Completing the square for a well between two plateaus

(a) A particle on the line has H = −d²/dx² + V with V = 20 tanh⁴x + 4 tanh²x − (1/4) tanh x (ħ²/2m = 1). E₀ is its lowest energy. Bound E₀ from below by factorizing H, and from above by a trial state.
(b) As in (a), with V = 36 tanh⁴x + 4 tanh²x − (1/4) tanh x.
(c) As in (a), with V = 60 tanh⁴x + 4 tanh²x − (1/4) tanh x.

Bounds are rounded outwards (lower ones down, upper ones up). Gaps, and the percentages by which bounds miss, come from the rounded numbers as printed.

(a) Put t = tanh x ∈ (−1, 1), so that t′ = 1 − t² and V = 20t⁴ + 4t² − t/4, which tends to 97/4 on the left and 95/4 on the right.

For real W(x), integrating ‖ψ′ + Wψ‖² by parts gives H = A†A + U, with A = d/dx + W and U = V + W′ − W². As A†A ≥ 0, E₀ ≥ inf U, and a number lies under U if the difference can be written with no negative term.

With W = at, U = 20t⁴ + (−a² − a + 4)t² − t/4 + a, and inf U is largest near a = 2.69. For W = 3t,
  W′ = 3 − 3t² and W² = 9t²
  U = 20t⁴ − 8t² − t/4 + 3
  U − 2 = 20t⁴ − 8t² − t/4 + 1 = (t − 9/20)²[20(t + 9/20)² + 189/7010] + (256/3505)(t − 989/640)² ≥ 0
so E₀ ≥ 2.

With W = bt³ + at, U = −b²t⁶ + (−2ab − 3b + 20)t⁴ + (−a² − a + 3b + 4)t² − t/4 + a, and inf U is largest near a = 2.71 and b = 1.88. For W = 15t³/8 + 43t/16,
  W′ = −45t⁴/8 + 47t²/16 + 43/16 and W² = 225t⁶/64 + 645t⁴/64 + 1849t²/256
  U = −225t⁶/64 + 275t⁴/64 − 73t²/256 − t/4 + 43/16
  U − 1499/576 = (t − 1/3)²[(225/64)(t + 1)(1 − t)(t + 1/3)² + 3/8] + 379t²/2304 ≥ 0
so E₀ ≥ 1499/576 > 2.602.

Upper bound. The mean energy of any trial state is at least E₀. Take ψ = φ = (sech x)^(7/2), so that ψ′/φ = −7t/2. Averaging over the normalized φ², (n + 7)⟨tⁿ⁺¹⟩ = n⟨tⁿ⁻¹⟩, so ⟨t⟩ = 0, ⟨t²⟩ = 1/8 and ⟨t⁴⟩ = 3/80. Then
  kinetic = ⟨49t²/4⟩ = 49/32
  potential = ⟨20t⁴ + 4t² − t/4⟩ = 3/4 + 1/2 = 5/4
and E₀ ≤ 49/32 + 5/4 = 89/32 < 2.782.

So 2.602 ≤ E₀ ≤ 2.782, a gap of 6.5% of the zero-point energy (2.77). Numerically (uncertified) E₀ ≈ 2.7615. On the same scale the lower bounds 2.000 and 2.602 miss it by 27% and 5.8%, and the upper by 0.74%. In the numerical state, and for the last W, ⟨A†A⟩ makes up 2% of E₀ − 1499/576 and ⟨U − 1499/576⟩ the other 98%.

(b) Put t = tanh x ∈ (−1, 1), so that t′ = 1 − t² and V = 36t⁴ + 4t² − t/4, which tends to 161/4 on the left and 159/4 on the right.

With W = at, U = 36t⁴ + (−a² − a + 4)t² − t/4 + a, and inf U is largest near a = 3.19. For W = 3t,
  W′ = 3 − 3t² and W² = 9t²
  U = 36t⁴ − 8t² − t/4 + 3
  U − 12/5 = 36t⁴ − 8t² − t/4 + 3/5 = 36(t² − 1/8)² + (t − 1/8)² + 7/320 ≥ 0
so E₀ ≥ 12/5 = 2.4.

With W = bt³ + at, U = −b²t⁶ + (−2ab − 3b + 36)t⁴ + (−a² − a + 3b + 4)t² − t/4 + a, and inf U is largest near a = 3.23 and b = 2.82. For W = 11t³/4 + 13t/4,
  W′ = −33t⁴/4 + 5t² + 13/4 and W² = 121t⁶/16 + 143t⁴/8 + 169t²/16
  U = −121t⁶/16 + 79t⁴/8 − 25t²/16 − t/4 + 13/4
  U − 37/12 = −121t⁶/16 + 79t⁴/8 − 25t²/16 − t/4 + 1/6 = (t − 1/3)²[(t + 1/3)²[(121/16)(t + 1)(1 − t) + 91/144] + 19/54] + (77/2916 − 5t/324) ≥ 0
so E₀ ≥ 37/12 > 3.083.

Upper bound. Take ψ = φ = sech⁴x, so that ψ′/φ = −4t. Averaging over the normalized φ², (n + 8)⟨tⁿ⁺¹⟩ = n⟨tⁿ⁻¹⟩, so ⟨t⟩ = 0, ⟨t²⟩ = 1/9 and ⟨t⁴⟩ = 1/33. Then
  kinetic = ⟨16t²⟩ = 16/9
  potential = ⟨36t⁴ + 4t² − t/4⟩ = 12/11 + 4/9 = 152/99
and E₀ ≤ 16/9 + 152/99 = 328/99 < 3.314.

So 3.083 ≤ E₀ ≤ 3.314, a gap of 7.0% of the zero-point energy (3.29). Numerically (uncertified) E₀ ≈ 3.2814. On the same scale the lower bounds 2.400 and 3.083 miss it by 27% and 6.0%, and the upper by 0.99%. In the numerical state, and for the last W, ⟨A†A⟩ makes up 1% of E₀ − 37/12 and ⟨U − 37/12⟩ the other 99%.

(c) Put t = tanh x ∈ (−1, 1), so that t′ = 1 − t² and V = 60t⁴ + 4t² − t/4, which tends to 257/4 on the left and 255/4 on the right.

With W = at, U = 60t⁴ + (−a² − a + 4)t² − t/4 + a, and inf U is largest near a = 3.75. For W = 4t,
  W′ = 4 − 4t² and W² = 16t²
  U = 60t⁴ − 16t² − t/4 + 4
  U − 11/4 = 60t⁴ − 16t² − t/4 + 5/4 = (t − 3/8)²[60(t + 3/8)² + 3/8] + (1/2)(t + 1/32)² + 21/2048 ≥ 0
so E₀ ≥ 11/4 = 2.75.

With W = bt³ + at, U = −b²t⁶ + (−2ab − 3b + 60)t⁴ + (−a² − a + 3b + 4)t² − t/4 + a, and inf U is largest near a = 3.80 and b = 3.95. For W = 4t³ + 15t/4,
  W′ = −12t⁴ + 33t²/4 + 15/4 and W² = 16t⁶ + 30t⁴ + 225t²/16
  U = −16t⁶ + 18t⁴ − 29t²/16 − t/4 + 15/4
  U − 29/8 = −16t⁶ + 18t⁴ − 29t²/16 − t/4 + 1/8 = 16(t − 1/4)²(t + 1)(1 − t)(t + 1/4)² + (1/4)(t − 1/2)² ≥ 0
so E₀ ≥ 29/8 = 3.625.

Upper bound. Take ψ = φ = sech⁵x, so that ψ′/φ = −5t. Averaging over the normalized φ², (n + 10)⟨tⁿ⁺¹⟩ = n⟨tⁿ⁻¹⟩, so ⟨t⟩ = 0, ⟨t²⟩ = 1/11 and ⟨t⁴⟩ = 3/143. Then
  kinetic = ⟨25t²⟩ = 25/11
  potential = ⟨60t⁴ + 4t² − t/4⟩ = 180/143 + 4/11 = 232/143
and E₀ ≤ 25/11 + 232/143 = 557/143 < 3.896.

So 3.625 ≤ E₀ ≤ 3.896, a gap of 7.0% of the zero-point energy (3.86). Numerically (uncertified) E₀ ≈ 3.8551. On the same scale the lower bounds 2.750 and 3.625 miss it by 29% and 6.0%, and the upper by 1.1%. In the numerical state, and for the last W, ⟨A†A⟩ makes up 2% of E₀ − 29/8 and ⟨U − 29/8⟩ the other 98%.